Nine protons in the 0j15/2 shell with a 1/r repulsion: bounds on the lowest I = 49/2 level

Nine protons occupy one j = 15/2 orbit, a finite basis of 16 states. In MeV,
H = 2 n₀ + 1.77 n₂ + 1.61 n₄ + 1.5 n₆ + 1.43 n₈ + 1.39 n₁₀ + 1.39 n₁₂ + 1.46 n₁₄,
where n_J counts the pairs of angular momentum J = 0, 2, …, 14. The pair energies are the matrix elements of 1/r between oscillator orbitals, scaled and rounded. Bound E, the lowest of the four levels with total spin I = 49/2.

Bounds are rounded outwards (lower ones down, upper ones up), and the certificate's collected terms down. Gaps and percentages come from the printed numbers.

⟨H⟩ depends only on the mean n_J ≥ 0, so minimizing it under any conditions that every state obeys bounds E from below. There are 9·8/2 = 36 pairs, so E ≥ 36·1.39 = 50.04. Written as a sum over pairs, I² fixes X = 6 n₂ + 20 n₄ + 42 n₆ + 72 n₈ + 110 n₁₀ + 156 n₁₂ + 210 n₁₄ at I(I + 1) + 9·7·j(j + 1) = 2499/4 + 16065/4 = 4641. These sum rules still give 50.0400, at n₁₀ = 975/46 and n₁₂ = 681/46.

The square of the rank-k multipole operator (k = 2, …, 15) can't be negative. Recoupled into pairs, it is G_k = 9 + 2 Σ R_k(J) n_J ≥ 0, with R_k(J) = −16{15/2 15/2 J; 15/2 15/2 k} (a 6j symbol). The seven holes form pairs too. In a channel of w = 2J + 1 states, reordering the operators counts h_J = n_J + w(1 − 2·9/16) ≥ 0 of them, so n₀ ≥ 1/8, n₂ ≥ 5/8, n₄ ≥ 9/8, n₆ ≥ 13/8, n₈ ≥ 17/8, n₁₀ ≥ 21/8, n₁₂ ≥ 25/8 and n₁₄ ≥ 29/8. With v particles unpaired (the seniority), the quasi-spin Casimir gives n₀ = (9 − v)(9 − v)/32. The levels divide into 1 with v = 5 and 3 with v = 7, so n₀ ≤ 1/2.

Of these 23 inequalities the minimum violates ten. Each step imposes the violated one that raises the bound most. Only the closest runners-up are named, and bounds come from the unrounded minima.
1. G₂ = 9 + (3570 n₀ + 3074 n₂ + 2010 n₄ + 602 n₆ − 798 n₈ − 1710 n₁₀ − 1526 n₁₂ + 490 n₁₄)/1785 is −24.0 there. Imposing G₂ ≥ 0 gives E ≥ 51.6764, at n₈ ≈ 19.48, n₁₂ ≈ 4.27 and n₁₄ ≈ 12.25. In its place, G₁₁ (which was −6.1) would give 50.3235, n₁₄ ≥ 29/8 would give 50.2937 and G₁₀ (which was −9.6) would give 50.2880.
2. Imposing n₂ ≥ 5/8 gives E ≥ 51.7898, at n₂ = 5/8, n₈ ≈ 17.83, n₁₂ ≈ 6.13 and n₁₄ ≈ 11.42. In its place, G₄ (which was −7.2) would give 51.7635, n₄ ≥ 9/8 would give 51.7489 and n₀ ≥ 1/8 would give 51.7254.
3. Imposing n₄ ≥ 9/8 gives E ≥ 51.8623, at n₂ = 5/8, n₄ = 9/8, n₈ ≈ 15.32, n₁₂ ≈ 8.58 and n₁₄ ≈ 10.35. In its place, n₀ ≥ 1/8 would give 51.8387.
4. Imposing n₀ ≥ 1/8 gives E ≥ 51.9112, at n₀ = 1/8, n₂ = 5/8, n₄ = 9/8, n₈ ≈ 14.97, n₁₂ ≈ 9.00 and n₁₄ ≈ 10.16. In its place, G₁₂ (which was −2.8) would give 51.8852.
5. Imposing n₆ ≥ 13/8 gives E ≥ 51.9304, at n₀ = 1/8, n₂ = 5/8, n₄ = 9/8, n₆ = 13/8, n₈ ≈ 12.284, n₁₂ ≈ 10.801 and n₁₄ ≈ 9.415. In its place, G₁₂ (which was −2.3) would give 51.9301.
6. G₈ = 9 + (965770 n₀ − 215878 n₂ − 150190 n₄ + 305762 n₆ − 313158 n₈ + 293930 n₁₀ − 359086 n₁₂ − 72670 n₁₄)/482885 is −7.77 there. Imposing G₈ ≥ 0 gives E ≥ 51.9333, at n₀ = 1/8, n₂ = 5/8, n₄ = 9/8, n₆ = 13/8, n₈ ≈ 10.16, n₁₀ ≈ 5.34, n₁₂ ≈ 6.33 and n₁₄ ≈ 10.67. In its place, G₄ (which was −0.89) would give 51.9319.
7. G₅ = 9 − (25194 n₀ + 9386 n₂ − 8758 n₄ − 7462 n₆ + 6738 n₈ + 4914 n₁₀ − 9438 n₁₂ + 11154 n₁₄)/12597 is −2.2 there. Imposing G₅ ≥ 0 gives E ≥ 51.9407, at n₀ = 1/8, n₂ = 5/8, n₄ = 9/8, n₆ ≈ 2.28, n₈ ≈ 9.26, n₁₀ ≈ 4.92, n₁₂ ≈ 7.40 and n₁₄ ≈ 10.27.
Now all 23 hold, and n₆ ≥ 13/8 is no longer tight. For a certificate, subtract the conditions with rounded multipliers, collect terms, and give all 36 pairs the lowest coefficient:
H ≥ H − 0.07348 G₂ − 0.1697 h₂ − 0.05058 h₄ − 0.3758 h₀ − 0.002737 G₈ − 0.003387 G₅ + 0.0001681 (X − 4641)
≥ −1.286649 + 1.478540 n₀ + 1.478513 n₂ + 1.478536 n₄ + 1.478539 n₆ + 1.478539 n₈ + 1.478538 n₁₀ + 1.478539 n₁₂ + 1.478540 n₁₄
≥ −1.286649 + 36·1.478513 ≥ 51.9398. The unrounded certificate, which isn't printed, proves the stronger 51.9407.
Leaving out one group at a time, the linear program falls to 51.1871 without the even-rank G_k, to 51.8032 without the hole pairs and to 51.9333 without the odd-rank G_k, and can spare seniority.

Trial states in this sector bound E from above. The one of seniority 5, with n_J ≈ 0.50, 0.96, 2.16, 3.19, 4.58, 6.23, 7.72, 10.66, gives E ≤ 52.4646. One of greatest G₂, with n_J ≈ 0.39, 0.88, 2.53, 3.30, 4.51, 5.83, 7.70, 10.85, gives E ≤ 52.4727. The best I = 49/2 vector in 15 determinants (30 ms), with n_J ≈ 0.13, 0.86, 1.93, 3.33, 5.14, 6.77, 7.46, 10.37, gives E ≤ 52.1676. The best vector's excess of 0.2278 MeV over 51.9398 comes from the certificate's terms (multiplier times value in the unrounded state), led by 0.07348·1.72 for G₂ (55%), 0.05058·0.810 for h₄ (18%), 0.1697·0.234 for h₂ (17%), 0.002737·4.05 for G₈ (5%) and 0.003387·2.44 for G₅ (4%).

For O of the form a†a†a† (T1) or a†a†a (T2), the three-body terms of O†O + OO† ≥ 0 cancel, which leaves 40 matrix conditions on the n_J, of size ≤ 8. Step 7 violates 19, above all T2 at rank 9/2. That one implies 47 n₀ − 53 n₂ + 120 n₄ + 70 n₆ − 54 n₈ + 11 n₁₀ + 36 n₁₂ − 37 n₁₄ ≥ 0, where step 7 has −292, and this cut alone gives 51.9559. With all 40, a minimum (uncertified) has n_J ≈ 0.13, 0.64, 1.74, 3.39, 5.45, 7.37, 6.90, 10.38.
conditions | E ≥ | gap | time
sum rules | 50.0400 | 461% | <1 ms
linear program | 51.9407 | 49% | 3 ms
+ T1 | 52.0047 | 35% | 40 ms
+ T2 | 52.0593 | 23% | 70 ms
Gaps to the upper bound are shares of the 0.4614 MeV of binding below 52.6290, the mean energy of all states. So 52.0593 ≤ E ≤ 52.1676 MeV, with the lower bound from the T2 row, whose own certificate isn't printed.

Nearby spins have these numbers of levels, two lower bounds and upper bound.
I | levels | linear program | + T1, T2 | E ≤
41/2 | 10 | 51.9716 | 52.1168 | 52.1823
43/2 | 9 | 51.9644 | 52.1033 | 52.1804
45/2 | 7 | 51.9569 | 52.0893 | 52.1416
47/2 | 6 | 51.9490 | 52.0746 | 52.1458
49/2 | 4 | 51.9407 | 52.0593 | 52.1676
51/2 | 4 | 51.9321 | 52.0434 | 52.0941
53/2 | 2 | 51.9232 | 52.0272 | 52.1318
55/2 | 2 | 51.9140 | 52.0108 | 52.1618
A further trial vector, of unrestricted spin, puts the ground state at or below 51.9776. Run on all 31 possible spins, listed or not, the linear program leaves 41/2 ≤ I ≤ 63/2 for it, the least bound among the rest being 51.9785 at I = 39/2. Adding T1 and T2 leaves I = 59/2 or 63/2, the least bound among the rest being 51.9943 at I = 57/2.